Magnetization curves of an Ising model on the Shastry–Sutherland lattice, with J₁, J₂, J₃ and J₅

The infinite Shastry–Sutherland lattice has sites (1,−2), (−2,−1), (2,1), (−1,2), repeated with periods (6,0) and (0,6), with metric R² = x² + y². Each site has a spin σ = ±1, and H = Σ J σᵢσⱼ, counting each pair once, with couplings labelled by symmetry class.

class | R² | example | pairs per site
1 | 8 | (4,−1) to (2,1) | 1/2
2 | 10 | (2,1) to (−1,2) | 2
3 | 20 | (−2,−1) to (2,1) | 1
5 | 34 | (1,−2) to (−4,1) | 2

Bound the least energy per site E₀ at each magnetization M from 0 to 1, for (J₁, J₂, J₃, J₅) = (4, 4, 2, −1), (−3, 2, 3, 1), (10, 7, 3, 2), (5, 2, −1, 1), (8, 8, −1, 1), (5, −5, 3, 2), (20, 12, 7, 8) and (−3, 1, 2, −2).

With spatial averages M = ⟨σ⟩ and C = ⟨σᵢσⱼ⟩, the energy per site is E = (1/2)J₁C₁ + 2J₂C₂ + J₃C₃ + 2J₅C₅. An inequality that holds in every state of a small cluster can be averaged over all the cluster's symmetry images. That makes it a linear constraint on these moments in any configuration, periodic or not. Below, a, b, c, … are the values on a cluster's sites, in order, and brackets give the classes of their pairs. Coexisting domains of two structures attain the chord between their points (M, E). Kanamori's method proves a chord to be E₀ by writing E minus the chord as a sum of nonnegative terms.

For (4, 4, 2, −1), E = 2C₁ + 8C₂ + 2C₃ − 2C₅. A search of periodic cells suggests these structures, with moments (M, C₁, C₂, C₃, C₅):
I: σ = −1 only where y ≡ 1, 5, 8, 10 mod 12 (8-site cell); (0, 0, −1/2, 0, 1/2); E = −5
II: σ = −1 only where y ≡ 1, 5 mod 9 (12-site cell); (1/3, −1/3, −1/3, 1/3, 1/3); E = −10/3
III: σ = −1 only where y ≡ 4, 11 mod 12 (8-site cell); (1/2, 0, 0, 0, 1/2); E = −1
IV: σ = +1 everywhere; (1, 1, 1, 1, 1); E = 10

On the triangle a (−2,−1), b (2,1), c (1,4) [bc in class 2; ab in 3; ac in 5], ⟨(b+c−a)²⟩ = 3 + 2C₂ − 2C₃ − 2C₅ ≥ 1, as the sum is odd, so L₁ = 1 + C₂ − C₃ − C₅ ≥ 0.
On the triangle a (4,−1), b (−1,2), c (1,4) [bc in 1; ab, ac in 5], (b+c−a)² ≥ 1 gives L₂ = 1 + C₁ − 2C₅ ≥ 0.
On (2,1), (−1,2), (1,4) [bc in 1; ab, ac in 2], (a+b+c)² ≥ 1 gives L₃ = 1 + C₁ + 2C₂ ≥ 0.
On the square a (1,−2), b (−2,−1), c (2,1), d (−1,2) [ab, ac, bd, cd in 2; ad, bc in 3], ⟨(a+b+c+d−1)²⟩ = 5 − 8M + 8C₂ + 4C₃ ≥ 1, so L₄ = 1 − 2M + 2C₂ + C₃ ≥ 0.
Chord I–II is exact, as E − (5M − 5) = (1/2)L₁ + (3/4)L₂ + (5/4)L₃ + (5/2)L₄ ≥ 0.
On (2,1), (−1,2) [in class 2], L₅ = ⟨(1−a)(1−b)⟩ = 1 − 2M + C₂ ≥ 0.
On (4,−1), (2,1) [in class 1], L₆ = ⟨(1−a)(1−b)⟩ = 1 − 2M + C₁ ≥ 0.
Chord II–III is exact, as E − (14M − 8) = L₂ + 2L₄ + 4L₅ + L₆ ≥ 0.
On (−2,−1), (2,1) [in class 3], L₇ = ⟨(1−a)(1−b)⟩ = 1 − 2M + C₃ ≥ 0.
Chord III–IV is exact, as E − (22M − 12) = L₂ + 8L₅ + L₆ + 2L₇ ≥ 0.

So in a field, with energy E − hM, M = 0 for 0 < h < 5, M = 1/3 for 5 < h < 14, M = 1/2 for 14 < h < 22 and M = 1 for h > 22. A linear program at fixed M also bounds E₀, starting from the range that the one-site moment leaves each term alone (Fréchet's inequalities). The table gives its bound at the M of I, II and III as larger clusters are admitted, and the worst gap there, relative to the 5 by which I beats a random arrangement with the same M, which has E = 0.

M | 0 | 1/3 | 1/2 | gap
each term alone (Fréchet) | −14 | −6 | −2 | 180%
plus L on ≤ 3 sites | −10 | −14/3 | −1 | 100%
plus L on ≤ 4 sites | −5 | −10/3 | −1 | 0

For (−3, 2, 3, 1), E = −(3/2)C₁ + 4C₂ + 3C₃ + 2C₅. The candidates are:
V: σ = −1 only where x ≡ 0 mod 2 (4-site cell); (0, 1, −1, 1, −1); E = −9/2
VI: σ = −1 only where x − y ≡ 1, 5, 11, 15, 19 mod 24 (16-site cell); (1/4, 1/2, 0, −1/2, −1/2); E = −13/4
VII: σ = −1 only where x + y ≡ 3 mod 12 (8-site cell); (1/2, 1, 0, 0, 0); E = −3/2
IV: M = 1, E = 15/2

On (4,−1), (2,1), (−1,2) [ab in 1; bc in 2; ac in 5], (a−b+c)² ≥ 1 gives L₈ = 1 − C₁ − C₂ + C₅ ≥ 0.
On the sites of L₁, (a+b+c)² ≥ 1 gives L₉ = 1 + C₂ + C₃ + C₅ ≥ 0.
Chord V–VI is exact, as E − (5M − 9/2) = (5/2)L₄ + (3/2)L₈ + (1/2)L₉ ≥ 0.
On (1,−2), (−4,1) [in class 5], L₁₀ = ⟨(1−a)(1−b)⟩ = 1 − 2M + C₅ ≥ 0.
Chord VI–VII is exact, as E − (7M − 5) = (11/4)L₄ + (1/4)L₇ + (3/2)L₈ + (1/2)L₁₀ ≥ 0.
Chord VII–IV is exact, as E − (18M − 21/2) = 4L₅ + 3L₇ + 2L₁₀ + (3/2)(1 − C₁) ≥ 0.
So M = 0 for 0 < h < 5, M = 1/4 for 5 < h < 7, M = 1/2 for 7 < h < 18 and M = 1 for h > 18. At M = 0 the linear program's bound, with Fréchet's inequalities always kept, drops from −9/2 to −13/2 without L₄ and −5 without L₉. No other single L matters there.

For (10, 7, 3, 2), E = 5C₁ + 14C₂ + 3C₃ + 4C₅. The candidates are:
V: M = 0, E = −10
II: M = 1/3, E = −4
VIII: σ = −1 only where x + y ≡ 1 mod 3 (4-site cell); (1/2, 0, 0, 0, 0); E = 0
IV: M = 1, E = 26

On a (4,−1), b (2,1), c (−1,2), d (1,4) [ab, cd in 1; bc, bd in 2; ac, ad in 5], ⟨(a+b+c+d−1)²⟩ = 5 − 8M + 4C₁ + 4C₂ + 4C₅ ≥ 1, so L₁₁ = 1 − 2M + C₁ + C₂ + C₅ ≥ 0.
Chord V–II is exact, as E − (18M − 10) = L₁ + 4L₄ + 5L₁₁ ≥ 0.
Chord II–VIII is exact, as E − (24M − 12) = 3L₄ + 4L₅ + L₆ + 4L₁₁ ≥ 0.
Chord VIII–IV is exact, as E − (52M − 26) = 14L₅ + 5L₆ + 3L₇ + 4L₁₀ ≥ 0.
So M = 0 for 0 < h < 18, M = 1/3 for 18 < h < 24, M = 1/2 for 24 < h < 52 and M = 1 for h > 52.

For (5, 2, −1, 1), E = (5/2)C₁ + 4C₂ − C₃ + 2C₅. The candidates are:
V: M = 0, E = −9/2
IX: σ = −1 only where x − y ≡ 1, 11 mod 12 (8-site cell); (1/2, 0, 0, 1, 0); E = −1
IV: M = 1, E = 15/2

Chord V–IX is exact, as E − (7M − 9/2) = (1/2)L₁ + L₅ + (5/2)L₁₁ + (1/2)(1 − C₃) ≥ 0.
Chord IX–IV is exact, as E − (17M − 19/2) = 4L₅ + (5/2)L₆ + 2L₁₀ + (1 − C₃) ≥ 0.
So M = 0 for 0 < h < 7, M = 1/2 for 7 < h < 17 and M = 1 for h > 17. At M = 0 the linear program's bound drops from −9/2 to −11/2 without L₁₁. No other single L matters there.

For (8, 8, −1, 1), E = 4C₁ + 16C₂ − C₃ + 2C₅. The candidates are:
V: M = 0, E = −15
II: M = 1/3, E = −19/3
IX: M = 1/2, E = −1
IV: M = 1, E = 21

Chord V–II is exact, as E − (26M − 15) = 2L₁ + L₄ + 8L₅ + 4L₁₁ ≥ 0.
Chord II–IX is exact, as E − (32M − 17) = L₁ + 12L₅ + L₆ + 3L₁₁ ≥ 0.
Chord IX–IV is exact, as E − (44M − 23) = 16L₅ + 4L₆ + 2L₁₀ + (1 − C₃) ≥ 0.
So M = 0 for 0 < h < 26, M = 1/3 for 26 < h < 32, M = 1/2 for 32 < h < 44 and M = 1 for h > 44.

For (5, −5, 3, 2), E = (5/2)C₁ − 10C₂ + 3C₃ + 4C₅. The candidates are:
X: σ = −1 only where y ≡ 1, 2, 10, 11 mod 12 (8-site cell); (0, 0, 1/2, 0, −1/2); E = −7
XI: σ = −1 only where y ≡ 1, 2 mod 9 (12-site cell); (1/3, −1/3, 1/3, −1/3, −1/3); E = −13/2
IV: M = 1, E = −1/2

On (1,−2), (2,1), (−1,2) [ab, bc in 2; ac in 3], (a−b+c)² ≥ 1 gives L₁₂ = 1 − 2C₂ + C₃ ≥ 0.
On the sites of L₃, (b+c−a)² ≥ 1 gives L₁₃ = 1 + C₁ − 2C₂ ≥ 0.
On the sites of L₂, (a+b+c)² ≥ 1 gives L₁₄ = 1 + C₁ + 2C₅ ≥ 0.
On the sites of L₁₁, ⟨(a−b+c+d−1)²⟩ = 5 − 4M − 4C₂ + 4C₅ ≥ 1, so L₁₅ = 1 − M − C₂ + C₅ ≥ 0.
Chord X–XI is exact, as E − ((3/2)M − 7) = 3L₁₂ + (5/4)L₁₃ + (5/4)L₁₄ + (3/2)L₁₅ ≥ 0.
Chord XI–IV is exact, as E − (9M − 19/2) = (1/2)L₆ + 4L₁₀ + 3L₁₂ + 2L₁₃ ≥ 0.
So M = 0 for 0 < h < 3/2, M = 1/3 for 3/2 < h < 9 and M = 1 for h > 9. At M = 0 the linear program's bound drops from −7 to −10 without L₁₂, −19/2 without L₁₃ and −33/4 without L₁₄. No other single L matters there.

For (20, 12, 7, 8), E = 10C₁ + 24C₂ + 7C₃ + 16C₅. The candidates are:
V: M = 0, E = −23
VIII: M = 1/2, E = 0
IV: M = 1, E = 57

Chord V–VIII is exact, as E − (46M − 23) = 7L₄ + 6L₁₀ + 10L₁₁ ≥ 0.
Chord VIII–IV is exact, as E − (114M − 57) = 24L₅ + 10L₆ + 7L₇ + 16L₁₀ ≥ 0.
So M = 0 for 0 < h < 46, M = 1/2 for 46 < h < 114 and M = 1 for h > 114.

For (−3, 1, 2, −2), E = −(3/2)C₁ + 2C₂ + 2C₃ − 4C₅. The candidates are:
XII: σ = −1 only where y ≡ 1, 4, 11, 14, 16, 17 mod 18 (12-site cell); (0, 1/3, 0, −1/3, 2/3); E = −23/6
XIII: σ = −1 only where x − y ≡ 1, 3, 5, 11, 19 mod 24 (16-site cell); (1/4, 1/2, 0, −1/2, 1/2); E = −15/4
IV: M = 1, E = −3/2

On the sites of L₈, (b+c−a)² ≥ 1 gives L₁₆ = 1 − C₁ + C₂ − C₅ ≥ 0.
On the sites of L₁, (a+b−c)² ≥ 1 gives L₁₇ = 1 − C₂ + C₃ − C₅ ≥ 0.
On (1,−2), (−4,1), (1,4) [ab, bc in 5; ac in a further class 6, with R² = 36], (a−b+c)² ≥ 1 gives 1 − 2C₅ + C₆ ≥ 0. On a (1,−2), b (−2,−1), c (2,1), d (−1,2), e (1,4) [de in 1; ab, ac, bd, cd, ce in 2; ad, bc in 3; be in 5; ae in 6], ⟨(a+b+c+d−e)²⟩ = 5 − 2C₁ + 6C₂ + 4C₃ − 2C₅ − 2C₆ ≥ 1, so 2 − C₁ + 3C₂ + 2C₃ − C₅ − C₆ ≥ 0. Adding these two cancels C₆ and leaves L₁₈ = 3 − C₁ + 3C₂ + 2C₃ − 3C₅ ≥ 0.
On a (1,−2), b (−2,−1), c (4,−1), d (−4,1), e (2,1), f (−1,2), g (1,4), add these lines, whose means follow the arrows:
  c + d − (a + b + e + f) → −2M
  −(bd + ce) → −2C₁
  ab + ae + bf + ef − ac → 3C₂
  af + be → 2C₃
  −ad − 2(bg + cf + cg) → −7C₅
  bc − de → 0, in class 6
Over 2⁷ states the least sum is −6, so L₁₉ = 6 − 2M − 2C₁ + 3C₂ + 2C₃ − 7C₅ ≥ 0.
Chord XII–XIII is exact, as E − ((1/3)M − 23/6) = (2/3)L₁₆ + (2/3)L₁₇ + (1/2)L₁₈ + (1/6)L₁₉ ≥ 0.
Chord XIII–IV is exact, as E − (3M − 9/2) = L₇ + (1/2)L₁₆ + (1/2)L₁₉ ≥ 0.
So M = 0 for 0 < h < 1/3, M = 1/4 for 1/3 < h < 3 and M = 1 for h > 3. At M = 0 the linear program's bound drops from −23/6 to −41/10 without L₁₆, −41/10 without L₁₇ and −25/6 without L₁₈. No other single L matters there.

The searches whose results were kept took 0.3 s, with candidate clusters and inequalities already listed.